Casimir bounds for a Heisenberg magnet on an infinite two-leg ladder

Site i has spin sᵢ and spin vector Sᵢ (ħ = 1). H is the sum of h over all shifts of the site numbers by multiples of 2. Enclose the ground-state energy per cell, e₀, for
  (a) h = 5S₁·S₂ + 3S₁·S₃ + 3S₂·S₄, with all spins 1/2
  (b) h = 5S₁·S₂ + 4S₁·S₃ + 4S₂·S₄, with all spins 1/2
  (c) h = 3S₁·S₂ + 2S₁·S₃ + 2S₂·S₄, with all spins 3/2

(a) Giving each term its own lowest eigenvalue, e₀ ≥ −33/4. Larger blocks can do better, and the addition of angular momenta solves some of them. Translates of a term count as the same term.

If the spins of two groups of sites add up to p ≥ q, the scalar product of their spin vectors is at least −q(p + 1). Allowing stars (a site with some of its neighbours), write h as the sum of the left sides in
  2S₁·S₂ ≥ −2·(1/2)·(3/2) = −3/2
  (3/2)S₃·(S₁ + S₄ + S₅) ≥ −(3/2)·(1/2)·(5/2) = −15/8
  (3/2)S₄·(S₂ + S₃ + S₆) ≥ −15/8
The shared terms add up: 2 + 3/2 + 3/2 = 5 for S₁·S₂; (3/2)·2 = 3 for S₁·S₃, S₂·S₄. So e₀ ≥ −21/4 = −5.25. Allowing bipartite blocks (two groups with every bond between them) gains nothing.

For an upper bound, take the state, repeated every four sites, with
  S₁ + S₄ (spin 1) and S₂ + S₃ (spin 1) coupled to spin 0, with scalar product −2
In a group of sites at its largest spin p, Sᵢ acts as sᵢ/p times the group's spin, and an inner bond gives sᵢsⱼ. A bond between separate factors of the state gives ⟨Sᵢᶻ⟩⟨Sⱼᶻ⟩. Two cells give e₀ ≤ [5·(−1/2) + 3·(−1/2) + 3·(−1/2) + 5·(−1/2)]/2 = −4.

Hence −5.25 ≤ e₀ ≤ −4, a gap of 31% of the trial energy's depth below the spectrum's mean (at 0). A ring of 12 sites gives −4.548 (uncertified).

(b) Term by term, e₀ ≥ −39/4.

Allowing stars, write h as the sum of the left sides in
  S₁·S₂ ≥ −(1/2)·(3/2) = −3/4
  2S₃·(S₁ + S₄ + S₅) ≥ −2·(1/2)·(5/2) = −5/2
  2S₄·(S₂ + S₃ + S₆) ≥ −5/2
Here 1 + 2 + 2 = 5 for S₁·S₂; 2·2 = 4 for S₁·S₃, S₂·S₄. So e₀ ≥ −23/4 = −5.75. Allowing bipartite blocks gains nothing.

For an upper bound, take the state, repeated every four sites, with
  S₄ + S₅ (spin 1) and S₃ + S₆ (spin 1) coupled to spin 0, with scalar product −2
Two cells give e₀ ≤ [5·(−1/2) + 5·(−1/2) + 4·(−1/2) + 4·(−1/2)]/2 = −9/2 = −4.5.

Hence −5.75 ≤ e₀ ≤ −4.5, a gap of 28% of the trial energy's depth below the spectrum's mean (at 0). A ring of 12 sites gives −5.146.

(c) Term by term, e₀ ≥ −105/4.

Allowing stars, write h as the sum of the left sides in
  S₁·S₂ ≥ −(3/2)·(5/2) = −15/4
  S₃·(S₁ + S₄ + S₅) ≥ −(3/2)·(11/2) = −33/4
  S₄·(S₂ + S₃ + S₆) ≥ −33/4
Here 1 + 1 + 1 = 3 for S₁·S₂; 1·2 = 2 for S₁·S₃, S₂·S₄. So e₀ ≥ −81/4 = −20.25. Allowing bipartite blocks gains nothing.

For an upper bound, take the state, repeated every four sites, with
  S₁ᶻ = S₄ᶻ = −3/2, S₂ᶻ = S₃ᶻ = 3/2
Two cells give e₀ ≤ [3·(−3/2)·(3/2) + 2·(−3/2)·(3/2) + 2·(3/2)·(−3/2) + 3·(3/2)·(−3/2) + 2·(3/2)·(−3/2) + 2·(−3/2)·(3/2)]/2 = −63/4 = −15.75.

Hence −20.25 ≤ e₀ ≤ −15.75, a gap of 29% of the trial energy's depth below the spectrum's mean (at 0). A ring of 6 sites, which the trial state does not fit, gives −15.287.